Ground-state bootstrap of a chain of double wells

On the whole of ℝ³, with ħ = 1, H = ½(p_x² + p_y² + p_z²) + V and
  V = −2(x² + y² + z²) + (x⁴ + y⁴ + z⁴) + 0.5(xy + yz) + (x + y + z).
Bound the ground energy E₀ on both sides.

Bounds, including derived ones, are rounded outwards (lower ones down, upper ones up). Widths, growth factors and percentages come from the printed numbers.

Expanded, V = x⁴ + y⁴ + z⁴ − 2x² + 0.5xy − 2y² + 0.5yz − 2z² + x + y + z. The ground state is invariant under (x, z) → (z, x). The partial derivatives of V are
  V_x = 4x³ − 4x + 0.5y + 1
  V_y = 4y³ + 0.5x − 4y + 0.5z + 1
  V_z = 4z³ + 0.5y − 4z + 1
Stationarity, ⟨[H, O]⟩ = 0, gives
  O = xp_x: ⟨p_x²⟩ = 4⟨x⁴⟩ − 4⟨x²⟩ + 0.5⟨xy⟩ + ⟨x⟩
  O = yp_y: ⟨p_y²⟩ = 4⟨y⁴⟩ + 0.5⟨xy⟩ − 4⟨y²⟩ + 0.5⟨yz⟩ + ⟨y⟩
  O = p_x: 4⟨x³⟩ − 4⟨x⟩ + 0.5⟨y⟩ + 1 = 0
  O = p_y: 4⟨y³⟩ + 0.5⟨x⟩ − 4⟨y⟩ + 0.5⟨z⟩ + 1 = 0
  O = xp_y − yp_x: −4⟨x³y⟩ + 4⟨xy³⟩ + 0.5⟨x²⟩ + 0.5⟨xz⟩ − 0.5⟨y²⟩ + ⟨x⟩ − ⟨y⟩ = 0
So E₀ = ⟨ε⟩, with ε = 3x⁴ + 3y⁴ + 3z⁴ − 4x² + xy − 4y² + yz − 4z² + 1.5x + 1.5y + 1.5z.

Every state has ⟨O†O⟩ ≥ 0, and the ground state also has ⟨O†[H, O]⟩ ≥ 0, as O cannot lower its energy. For O = ∂_x + W, with a polynomial W, these are ⟨P⟩ ≥ 0 and ⟨N⟩ ≥ 0, where
  P = xV_x + W² − W_x, N = ½V_xx − 2WV_x + 0.5|∇W|², and likewise in the other variables.

From below:
  O = ∂_x + 1 + 0.5x + 0.4y − 0.1z − 0.8x² + 0.3y² − 0.2z²: P₁ = 4.64x⁴ − 0.48x²y² + 0.32x²z² + 0.09y⁴ − 0.12y²z² + 0.04z⁴ − 0.8x³ − 0.64x²y + 0.16x²z + 0.3xy² − 0.2xz² + 0.24y³ − 0.06y²z − 0.16yz² + 0.04z³ − 5.35x² + 0.9xy − 0.1xz + 0.76y² − 0.08yz − 0.39z² + 3.6x + 0.8y − 0.2z + 0.5
  O = ∂_y + 0.2 + 0.4x + 0.7y + 0.4z + 0.4x² − 0.7y² + 0.4z²: P₂ = 0.16x⁴ − 0.56x²y² + 0.32x²z² + 4.49y⁴ − 0.56y²z² + 0.16z⁴ + 0.32x³ + 0.56x²y + 0.32x²z − 0.56xy² + 0.32xz² − 0.98y³ − 0.56y²z + 0.56yz² + 0.32z³ + 0.32x² + 1.06xy + 0.32xz − 3.79y² + 1.06yz + 0.32z² + 0.16x + 2.68y + 0.16z − 0.66
  O = ∂_z + 1 − 0.1x + 0.4y + 0.5z − 0.2x² + 0.3y² − 0.8z²: P₃ = 0.04x⁴ − 0.12x²y² + 0.32x²z² + 0.09y⁴ − 0.48y²z² + 4.64z⁴ + 0.04x³ − 0.16x²y − 0.2x²z − 0.06xy² + 0.16xz² + 0.24y³ + 0.3y²z − 0.64yz² − 0.8z³ − 0.39x² − 0.08xy − 0.1xz + 0.76y² + 0.9yz − 5.35z² − 0.2x + 0.8y + 3.6z + 0.5
  ε − 0.5P₁ − 0.5P₂ − 0.5P₃ = 0.58x⁴ + 0.58x²y² − 0.48x²z² + 0.665y⁴ + 0.58y²z² + 0.58z⁴ + 0.22x³ + 0.12x²y − 0.14x²z + 0.16xy² − 0.14xz² + 0.25y³ + 0.16y²z + 0.12yz² + 0.22z³ − 1.29x² + 0.06xy − 0.06xz − 2.865y² + 0.06yz − 1.29z² − 0.28x − 0.64y − 0.28z − 0.17
This equals −3.6 + vᵀGv, where the positive pivots of G's Gaussian elimination show that it is a sum of squares:
  v = (z², y², x², z, y, x, 1), G = [0.58, 0.29, −0.24, 0.11, 0.06, −0.07, −0.705; 0.29, 0.665, 0.29, 0.08, 0.125, 0.08, −1.47; −0.24, 0.29, 0.58, −0.07, 0.06, 0.11, −0.705; 0.11, 0.08, −0.07, 0.12, 0.03, −0.03, −0.14; 0.06, 0.125, 0.06, 0.03, 0.075, 0.03, −0.32; −0.07, 0.08, 0.11, −0.03, 0.03, 0.12, −0.14; −0.705, −1.47, −0.705, −0.14, −0.32, −0.14, 3.43], pivots ≈ 0.58, 0.52, 0.16, 0.086, 0.047, 0.068, 0.033
Hence E₀ ≥ −3.6.

From above:
  O = ∂_x + 2.3x: N₄ = −18.4x⁴ + 24.4x² − 2.3xy − 4.6x + 0.645
  O = ∂_y + 1.9y: N₅ = −15.2y⁴ − 1.9xy + 21.2y² − 1.9yz − 3.8y − 0.195
  O = ∂_z + 2.3z: N₆ = −18.4z⁴ − 2.3yz + 24.4z² − 4.6z + 0.645
  −ε − 0.2N₄ − 0.3N₅ − 0.2N₆ + 0.1V_x + 0.6V_y + 0.1V_z = 0.68x⁴ + 1.56y⁴ + 0.68z⁴ + 0.4x³ + 2.4y³ + 0.4z³ − 0.88x² + 0.03xy − 2.36y² + 0.03yz − 0.88z² − 0.68x − 2.66y − 0.68z + 0.6005
This equals −2.6 + vᵀGv:
  v = (z², y², x², z, y, x, 1), G = [0.68, 0, 0, 0.2, 0, 0, −0.58; 0, 1.56, 0, 0, 1.2, 0, −1.7; 0, 0, 0.68, 0, 0, 0.2, −0.58; 0.2, 0, 0, 0.28, 0.015, 0, −0.34; 0, 1.2, 0, 0.015, 1.04, 0.015, −1.33; 0, 0, 0.2, 0, 0.015, 0.28, −0.34; −0.58, −1.7, −0.58, −0.34, −1.33, −0.34, 3.2005], pivots ≈ 0.68, 1.6, 0.68, 0.22, 0.12, 0.22, 0.099
Hence E₀ ≤ 2.6.

Give weight 1 to x, y and z and weight 2 to each momentum. Both conditions, for all O up to a total weight, and stationarity, for products of two such O, form a semidefinite program in the moments. Its least and greatest ⟨H⟩ bound E₀, and its duals are checked exactly. The width between the bounds is relative to the zero-point energy, E₀ − min V ≈ 3.77.

constraints | free moments | lower | upper | width | seconds
⟨V⟩ with position moments only | 21 | −5.2435 | none | — | 0.03
weight 2, without ⟨O†[H, O]⟩ ≥ 0 | 18 | −3.22 | none | — | 0.04
weight 2 (13 operators) | 28 | −3.22 | 0.99 | 1.1 | 0.06
weight 3 (32 operators) | 78 | −1.61 | −0.73 | 0.23 | 0.5
weight 4 (71 operators) | 149 | −1.4744 | −1.31 | 0.044 | 5
weight 5 (140 operators) | 297 | −1.472103 | −1.4689 | 8.5×10⁻⁴ | 77

Trial states give E₀ ≤ −1.441 (Hartree product) and E₀ ≤ −1.472076 (24 oscillator states a variable). The bootstrap's upper bound passes the first at weight 5.

With constraints left out at weight 3, each bound's distance from the opposite end of the best interval, [−1.472103, −1.472076], grows by the factor in brackets:

restriction | lower | upper
momenta appear in no product | −1.69 (×1.6) | 0.96 (×3.3)
no O above weight 2 mixes three variables | −1.61 (×1.0) | −0.73 (×1.0)
⟨O†O⟩ only without momenta | −5.15 (×27) | 1.31 (×3.7)
⟨O†O⟩ only to weight 2 | −3.22 (×13) | 0.90 (×3.2)
no O of weight 3 acts on x or z | −2.60 (×8.2) | 0.13 (×2.2)

The same constraints bound other means. The further columns are uncertified.

mean of | certified at weight 3 | a loose optimum at weight 2, without ⟨O†[H, O]⟩ ≥ 0 | Hartree product state
x | [−0.87, −0.14] | −0.11 | −0.74
y | [−0.8, 0.5] | −0.097 | −0.35
x² | [0.65, 1.04] | 1.14 | 0.84
y² | [0.45, 0.99] | 1.22 | 0.63
xy | [−0.51, 0.46] | −0.68 | 0.26
xz | [−0.19, 0.80] | 0.51 | 0.54
x⁴ | [0.90, 1.65] | 1.34 | 1.26
p_x² | [0.74, 1.38] | 0.36 | 1.06

The covariance of x and y is in [−1.3, 0.9], which leaves its sign open. A Gaussian with variances 0.19, 0.43 and 0.19, centred at (−0.84, −0.13, −0.84), gives E₀ ≤ −1.150, above the best upper bound by 8.5% of the zero-point energy. The harmonic approximation min V + ½Σω, with min V ≈ −5.243 and ω ≈ 2.88, 3.45, 3.47, gives −0.343, which is provably too high.